The spinless Salpeter equation for two quarks of mass 1.6 GeV in the smeared Cornell potential

In the continuum in three dimensions (ħ = c = 1, r in GeV⁻¹), H = 2√(p² + 2.56) + V(r), with V = −0.6 erf(0.5r)/r + 0.18r. Bound the lowest level E for ℓ = 0, 1 and 2. Gaps are relative to the kinetic energy, without the rest mass.

Bounds are rounded outwards (lower ones down, upper ones up). Gaps and other percentages come from the printed numbers.

Two local substitutes for the root give lower bounds. One is Herbst's inequality, which in the sector ℓ is |p| ≥ C/r with C = 2Γ(ℓ/2 + 1)²/Γ(ℓ/2 + ½)². It's applied after √(p² + 2.56) ≥ s|p| + 1.6√(1 − s²) for any s in [0, 1]. The other uses that the square root is operator monotone: for any φ(r), 2.56 + p² ≥ M = 2.56 + φ′ + (2ℓ + 2)φ/r − φ², so H ≥ V + 2√M if M ≥ 0. From above, the root lies below each tangent (2.56 + p² + μ²)/(2μ), which gives a Schrödinger operator, and Ritz's method can take it exactly in momentum space. All bounds are proved in interval arithmetic. Brackets show the gap to the best bound on the other side.

For ℓ = 0, where the kinetic energy is about 0.257 (uncertified):
- With C = 2/π and s = 0.3, V + 0.6C/r ≥ 0.2313, with its minimum at r ≈ 1.3, and the mass adds about 3.0526, so E ≥ 3.283 (116%).
- φ = 0.45r e^(−0.2r) gives M = 2.56 + 1.35e^(−0.2r) − 0.09r e^(−0.2r) − 0.2025r²e^(−0.4r) and E ≥ 3.559 (8.6%), tightest at r ≈ 2.2.
- φ = 0.116r e^(−0.2r) + 1.6r/(5 + r) gives M = 2.56 + 0.348e^(−0.2r) − 0.0232r e^(−0.2r) + 4.8/(5 + r) − 0.013456r²e^(−0.4r) − 0.3712r²e^(−0.2r)/(5 + r) − 1.6r/(5 + r)² − 2.56r²/(5 + r)² and E ≥ 3.5754 (2.2%), tightest at r ≈ 2.1.
- The best φ solves a Klein–Gordon problem: a validated node count shows 2.56 + p² ≥ max(3.58041 − V, 0)²/4, so E ≥ 3.58041 (0.22%).
- The nonrelativistic tangent μ = 1.6 adds 3.2 to the level of p²/1.6 + V, at most 0.397465, so E ≤ 3.59747 (6.6%).
- The tangent μ = 1.73 adds about 3.209769 to the level of p²/1.73 + V, at most 0.377987, so E ≤ 3.58776 (2.9%).
- The radial function e^(−0.69r) has ⟨V⟩ ≈ 0.144769 and ⟨p²⟩ = 0.4761, so Jensen's inequality would put its kinetic term below 3.484882. Its momentum density, ∝ p²/(p² + 0.4761)⁴, gives about 3.465617, so E ≤ 3.61039 (12%).
- Polynomials of 4, 6 and 8 terms times e^(−1.5r) give E ≤ 3.5810700, 3.5809835 and 3.5809833 (1.8 s).
So 3.58041 ≤ E ≤ 3.5809833, a gap of 0.22%. The last Ritz step gained under 0.1% of that.

For ℓ = 1, where the kinetic energy is about 0.363 (uncertified):
- With C = π/2 and s = 0.4, V + 0.8C/r ≥ 0.7265, with its minimum at r ≈ 2.3, and the mass adds about 2.9328, so E ≥ 3.659 (67%).
- φ = 0.45r e^(−0.2r) gives M = 2.56 + 2.25e^(−0.2r) − 0.09r e^(−0.2r) − 0.2025r²e^(−0.4r) and E ≥ 3.866 (9.5%), tightest at r ≈ 3.0.
- φ = 0.28r e^(−0.2r) + 1.042r/√(100 + r²) gives M = 2.56 + 1.4e^(−0.2r) − 0.056r e^(−0.2r) + 5.21/√(100 + r²) − 0.0784r²e^(−0.4r) − 0.58352r²e^(−0.2r)/√(100 + r²) − 1.085764r²/(100 + r²) − 1.042r²/(100 + r²)^(3/2) and E ≥ 3.8950 (1.6%), tightest at r ≈ 0 and 3.4.
- The best φ gives E ≥ 3.90011 (0.14%).
- The nonrelativistic tangent μ = 1.6 adds 3.2 to the level of p²/1.6 + V, at most 0.727317, so E ≤ 3.92732 (7.5%).
- The tangent μ = 1.78 adds about 3.218202 to the level of p²/1.78 + V, at most 0.690252, so E ≤ 3.90846 (2.3%).
- The radial function r e^(−0.81r) has ⟨V⟩ ≈ 0.354407 and ⟨p²⟩ = 0.6561, so Jensen's inequality would put its kinetic term below 3.586698. Its momentum density, ∝ p⁴/(p² + 0.6561)⁶, gives about 3.569254, so E ≤ 3.92367 (6.5%).
- Polynomials of 4, 6 and 8 terms times r e^(−1.5r) give E ≤ 3.9007832, 3.9006309 and 3.9006300 (1.9 s).
So 3.90011 ≤ E ≤ 3.9006300, a gap of 0.14%. The last Ritz step gained 0.17% of that.

For ℓ = 2, where the kinetic energy is about 0.446 (uncertified):
- With C = 8/π and s = 0.45, V + 0.9C/r ≥ 1.109, with its minimum at r ≈ 3.2, and the mass adds about 2.8577, so E ≥ 3.966 (45%).
- φ = 1.3r/(2 + r) gives M = 2.56 + 9.1/(2 + r) − 1.3r/(2 + r)² − 1.69r²/(2 + r)² and E ≥ 4.136 (7.4%), tightest at r ≈ 3.7.
- φ = 1.56r/(2 + r) − 0.298r e^(−0.5r) gives M = 2.56 + 10.92/(2 + r) − 2.086e^(−0.5r) + 0.149r e^(−0.5r) − 1.56r/(2 + r)² − 2.4336r²/(2 + r)² + 0.92976r²e^(−0.5r)/(2 + r) − 0.088804r²e^(−r) and E ≥ 4.1659 (0.65%), tightest at r ≈ 4.7.
- The best φ gives E ≥ 4.16834 (0.10%).
- The nonrelativistic tangent μ = 1.6 adds 3.2 to the level of p²/1.6 + V, at most 1.005114, so E ≤ 4.20512 (8.2%).
- The tangent μ = 1.82 adds about 3.226593 to the level of p²/1.82 + V, at most 0.950411, so E ≤ 4.17701 (1.9%).
- The radial function r² e^(−0.9r) has ⟨V⟩ ≈ 0.533054 and ⟨p²⟩ = 0.81, so Jensen's inequality would put its kinetic term below 3.671512. Its momentum density, ∝ p⁶/(p² + 0.81)⁸, gives about 3.654850, so E ≤ 4.18791 (4.4%).
- Polynomials of 4, 6 and 8 terms times r² e^(−1.5r) give E ≤ 4.1690527, 4.1687999 and 4.1687971 (1.9 s).
So 4.16834 ≤ E ≤ 4.1687971, a gap of 0.10%. The last Ritz step gained 0.61% of that.

The step from ℓ = 0 to ℓ = 1 is therefore between 0.3191 and 0.3203 GeV.